A one-dimensional mixture of three Bose gases with contact repulsion

Spinless particles fill an infinite line, with ħ = 1, total density 1 and pair potentials λc δ(x − x′). We bound the ground-state energy per particle, E, at λ = 0.05, 0.1, 1 and 2.

Species | Density | Mass | c with A | c with B | c with C
A (boson) | 0.3 | 1 | 5 | 3 | 4
B (boson) | 0.3 | 1 | 3 | 5 | 2
C (boson) | 0.4 | 2 | 4 | 2 | 8

Bounds on E and e(γ) are rounded outwards (lower ones down, upper ones up). Gaps come from the printed numbers.

A Lieb–Liniger gas of density n, inverse mass μ and coupling g has the energy density μn³e(γ)/2, with γ = g/(μn). Here e rises from γ at weak coupling to π²/3, and is enclosed from its integral equation, at the unrounded γ. The lowest state of any symmetry is bosonic, so this is a lower bound for any set of species that share μ and g. Split H into such pieces, where the μ's of those that hold a species add to at most its 1/mass, and the g's of those that hold a pair to at most its λc. The pieces' energies add to a lower bound.

λ | Piece | n | μ | g | γ | e(γ) ≥ | Energy
0.05 | ABC | 1 | 0.22 | 0.1 | 0.455 | 0.3377 | 0.03715
0.05 | AB | 0.6 | 0.42 | 0.05 | 0.198 | 0.1634 | 0.00741
0.05 | AC | 0.7 | 0.15 | 0.1 | 0.952 | 0.6156 | 0.01584
0.05 | B | 0.3 | 0.36 | 0.1 | 0.926 | 0.6023 | 0.00293
0.05 | C | 0.4 | 0.13 | 0.2 | 3.85 | 1.552 | 0.00646
So E ≥ 0.0697.
0.1 | ABC | 1 | 0.24 | 0.2 | 0.833 | 0.5547 | 0.06656
0.1 | AB | 0.6 | 0.43 | 0.1 | 0.388 | 0.2948 | 0.01369
0.1 | AC | 0.7 | 0.16 | 0.2 | 1.79 | 0.9733 | 0.02671
0.1 | B | 0.3 | 0.33 | 0.2 | 2.02 | 1.057 | 0.00471
0.1 | C | 0.4 | 0.1 | 0.4 | 10.0 | 2.310 | 0.00739
So E ≥ 0.1190.
1 | ABC | 1 | 0.4 | 2 | 5.00 | 1.768 | 0.3536
1 | AB | 0.6 | 0.5 | 1 | 3.33 | 1.435 | 0.0775
1 | AC | 0.7 | 0.095 | 2 | 30.1 | 2.894 | 0.0472
1 | B | 0.3 | 0.1 | 2 | 66.7 | 3.101 | 0.0042
1 | C | 0.4 | 0.005 | 4 | 2000 | 3.283 | 0.0005
So E ≥ 0.483.
2 | ABC | 1 | 0.5 | 4 | 8.00 | 2.146 | 0.5365
2 | AB | 0.6 | 0.5 | 2 | 6.67 | 2.003 | 0.1082
So E ≥ 0.644. Unused coupling: AA 4, AC 4, BB 4, CC 12.

From above, a group of species shares one Lieb–Liniger wavefunction, with μ averaged over its particles and g over its pairs. Groups that overlap are independent, and add the mean field λc n n′ for each two of their species. Separate domains divide the line; n is then the density inside one, and its energy is weighted by its share.

λ | Group | Domain (share) | n | μ | g | γ | e(γ) ≤ | Energy
0.05 | AB | 1 (1) | 0.6 | 1 | 0.2 | 0.333 | 0.2589 | 0.02796
0.05 | C | 1 (1) | 0.4 | 0.5 | 0.4 | 2.00 | 1.051 | 0.01682
Mean field adds 0.03600, so E ≤ 0.0808.
0.1 | AB | 1 (1) | 0.6 | 1 | 0.4 | 0.667 | 0.4641 | 0.05012
0.1 | C | 1 (1) | 0.4 | 0.5 | 0.8 | 4.00 | 1.585 | 0.02536
Mean field adds 0.07200, so E ≤ 0.1475.
1 | ABC | 1 (1) | 1 | 0.8 | 4.16 | 5.20 | 1.802 | 0.7208
So E ≤ 0.721.
2 | AB | 1 (0.62) | 30/31 | 1 | 8 | 8.27 | 2.172 | 0.6102
2 | C | 2 (0.38) | 20/19 | 0.5 | 16 | 30.4 | 2.899 | 0.3212
So E ≤ 0.932.

Method | λ = 0.05 | λ = 0.1 | λ = 1 | λ = 2
E ≥, pieces of one species (0.1 s per λ) | 0.0317 | 0.0504 | 0.118 | 0.129
E ≥, pieces of up to two species (0.07 s) | 0.0608 | 0.1028 | 0.368 | 0.441
E ≥, pieces of up to three species (0.1 s) | 0.0697 | 0.1190 | 0.483 | 0.644
E ≤, all independent | 0.0813 | 0.1495 | 1.109 | 2.110
E ≤, one group | 0.0833 | 0.1513 | 0.721 | 0.936
E ≤, all apart | 0.1130 | 0.1986 | 0.791 | 0.977
E ≤, best grouping | 0.0808 | 0.1475 | 0.721 | 0.932
best gap/upper bound | 14% | 19% | 33% | 31%